Frustrated array of π junctions on the cross-linked ladder: moment bootstrap

On the infinite cross-linked ladder (two legs, with both diagonals in every square), each site has a phase θ and an integer charge n = −i∂/∂θ. A site has 2 leg bonds, 1 rung bond and 2 diagonal bonds. With θ_ij = θ_i − θ_j,
H = ½ Σ n_i² + 0.2 Σ_leg cos θ_ij + 0.4 Σ_rung cos θ_ij + 0.2 Σ_diagonal cos θ_ij.
Bound the ground-state energy per site, e.

Bounds and proved ranges are rounded outwards (lower ends down, upper ends up). Gaps come from the rounded bounds.

A first lower bound is an uncertainty relation. Let C + iS = −0.2 Σ_leg exp i(θ − θ_j) − 0.4 exp i(θ − θ_rung) − 0.2 Σ_diagonal exp i(θ − θ_j) around a site, so that C² + S² ≤ 1.44. For A = n − i(1/2)S, A†A ≥ 0 reads n² ≥ ½C − ¼S². A site's energy is at least ½n² − ½C ≥ (1/8)C² − ¼C − 0.18, so e ≥ −0.305.

Trial states give the upper bounds 0 from mean-field theory, which has n = 0; −0.04332 from a product of clusters of 4 sites; −0.02708, −0.04829, −0.05026 and −0.05042 from matrix-product states of bond dimension 2, 4, 8 and 12.

The bootstrap works with the moments of a large periodic lattice's ground state, which stays a ground state when averaged over the space group, complex conjugation, the global phase and (θ, n) → (−θ, −n). Let 1 be a neighbour of site 0 across a leg bond, 2 be a neighbour across a rung bond and 3 be a neighbour across a diagonal bond, with a prime for another such neighbour, and average over the choices. Products are Weyl-ordered. Then
e = ½⟨n²⟩ + 0.2⟨cos(θ₀ − θ₁)⟩ + 0.2⟨cos(θ₀ − θ₂)⟩ + 0.2⟨cos(θ₀ − θ₃)⟩.
Minimizing this under constraints that the ground state obeys gives a lower bound. For any operators O, the matrix ⟨O†O′⟩ is positive (positivity), and ⟨[H, O]⟩ = 0 (stationarity). As no O can lower the energy, the matrix G(O, O′) = ½⟨O†[H, O′] + O′†[H, O]⟩ is positive too (stability). For example,
⟨[H, n₀ exp i(θ₀ − θ₁)]⟩ = 0.1 + 0.1⟨cos(θ₁ − θ₁′)⟩ + 0.2⟨cos(θ₁ − θ₂)⟩ + 0.2⟨cos(θ₁ − θ₃)⟩ − ⟨n₀n₁ cos(θ₀ − θ₁)⟩ + ⟨n₀² cos(θ₀ − θ₁)⟩ − 0.1⟨cos(2θ₀ − 2θ₁)⟩ − 0.1⟨cos(2θ₀ − θ₁ − θ₁′)⟩ − 0.2⟨cos(2θ₀ − θ₁ − θ₂)⟩ − 0.2⟨cos(2θ₀ − θ₁ − θ₃)⟩ = 0
⟨[H, n₀ exp i(θ₀ − θ₂)]⟩ = 0.2 + 0.2⟨cos(θ₁ − θ₂)⟩ + 0.2⟨cos(θ₂ − θ₃)⟩ − ⟨n₀n₂ cos(θ₀ − θ₂)⟩ + ⟨n₀² cos(θ₀ − θ₂)⟩ − 0.2⟨cos(2θ₀ − 2θ₂)⟩ − 0.2⟨cos(2θ₀ − θ₁ − θ₂)⟩ − 0.2⟨cos(2θ₀ − θ₂ − θ₃)⟩ = 0
G(n, n) = −0.2⟨cos(θ₀ − θ₁)⟩ − 0.2⟨cos(θ₀ − θ₂)⟩ − 0.2⟨cos(θ₀ − θ₃)⟩
G(exp(iθ), exp(iθ)) = 1/2
G(n exp(iθ), n exp(iθ)) = 1/8 + (3/2)⟨n²⟩ − 0.2⟨cos(θ₀ − θ₁)⟩ − 0.2⟨cos(θ₀ − θ₂)⟩ − 0.2⟨cos(θ₀ − θ₃)⟩
G(exp(iθ), n exp(iθ)) = 1/4 + ⟨n²⟩

The first rung is positivity for the operators 1, n₀, and n_j and exp ±iθ_0j for the 5 neighbours j of site 0. Later rungs add stationarity and stability, which grow with the moments in use, and these groups of operators (not counting any that the first rung has):
phases (30 operators): exp iθ within seven steps
far (32 operators): n and exp iθ_ij on bonds with an end within one step
two-step (28 operators): exp iθ_ik for two-step paths ijk that contain site 0
doubles (70 operators): exp 2iθ_ij on bonds at site 0, and exp ±i(θ_ji + θ_jk) for paths ijk that contain site 0
kicks (32 operators): exp iθ_i times 1, n_i, n_j or exp iθ_ij on the same bonds
currents (20 operators): n_i exp ±iθ_ij there
Each dual certificate is checked in interval arithmetic. Its residual is controlled by a priori bounds from ⟨n²⟩ ≤ 1.3, which holds because e is at most the energy of n = 0.

Each row keeps the earlier constraints. Where there was a choice, the first column shows the gap that each candidate would leave, and the best was taken. Gaps to −0.05042 are relative to the best trial state's gain over the state n = 0, which is 0.05042.
gap if added | added | moments | largest matrix | e ≥ | gap | seconds (other candidates excluded)
– | first rung | 20 | 17 | −0.08575 | 70% | 0.02
phases 70%, far 67%, two-step 52%, doubles 32%, kicks 21%, currents 22%, stationarity 70%, stability 70% | kicks | 71 | 32 | −0.06080 | 21% | 0.03
phases 17%, far 21%, two-step 21%, doubles 20%, currents 21%, stationarity 20%, stability 20% | phases | 155 | 56 | −0.05919 | 17% | 0.07
far 17%, two-step 17%, doubles 17%, currents 17%, stationarity 17%, stability 17% | stationarity | 155 | 56 | −0.05883 | 17% | 0.1
far 17%, two-step 17%, doubles 16%, currents 16%, stability 16% | stability | 696 | 56 | −0.05824 | 16% | 1
far 15%, two-step 15%, doubles 12%, currents 11% | currents | 696 | 56 | −0.05598 | 11% | 1
far 10%, two-step 8.8%, doubles 6.3% | doubles | 1439 | 107 | −0.05362 | 6.3% | 5
far 5.6%, two-step 4.9% | two-step | 1494 | 135 | −0.05289 | 4.9% | 7
– | far | 1714 | 155 | −0.05281 | 4.7% | 10
The last rung has 155 stationarity equations. Its gap is 11% without currents, 8.7% without doubles, 5.7% without stability, 5.6% without two-step, 5.5% without stationarity, 5.3% without phases, 5.3% without kicks and 4.9% without far.

Some optimal moments of the first and last rungs follow. They are uncertified, and quantities at an optimum use their unrounded values. Extremizing a moment on the last rung, with the energy held below the best trial state's, proves a range for it. A dash marks a first-rung moment that isn't in e, or a range that wasn't calculated.
moment | first rung | last rung | proved range
⟨n²⟩ | 0.072 | 0.074 | 0.060 to 0.095
⟨cos(θ₀ − θ₁)⟩ | −0.18 | −0.11 | −0.17 to −0.03
⟨cos(θ₀ − θ₂)⟩ | −0.25 | −0.24 | −0.31 to −0.16
⟨cos(θ₀ − θ₃)⟩ | −0.179 | −0.105 | –
⟨n₀n₁⟩ | – | −0.008 | –
⟨cos(2θ₀ − 2θ₁)⟩ | – | 0.008 | –
At the last optimum, G(exp(iθ), n exp(iθ))² ≤ G(exp(iθ), exp(iθ)) G(n exp(iθ), n exp(iθ)) reads 0.324² ≤ 0.500 × 0.326. In all, −0.05281 ≤ e ≤ −0.05042. Fitted to the last rung's moments, the operator A ≈ n₀ + 0.16i Σ_leg sin θ_0j + 0.32i Σ_rung sin θ_0j + 0.16i Σ_diagonal sin θ_0j − 0.0003i Σ_leg sin 2θ_0j + 0.0038i Σ_rung sin 2θ_0j − 0.0003i Σ_diagonal sin 2θ_0j has ⟨A†A⟩ = 0.0017 before rounding, against 0.074 for its first term alone, so its square is a nearly tight constraint.

With kicks, phases, stationarity, stability and currents added, at other Josephson couplings:
factor | e ≥ | trial state's e | ⟨n²⟩
1/4 | −0.00448 | −0.00433 | 0.0072 to 0.0095
1/2 | −0.0165 | −0.0153 | 0.022 to 0.037
2 | −0.168 | −0.150 | 0.12 to 0.24
4 | −0.444 | −0.410 | 0.24 to 0.40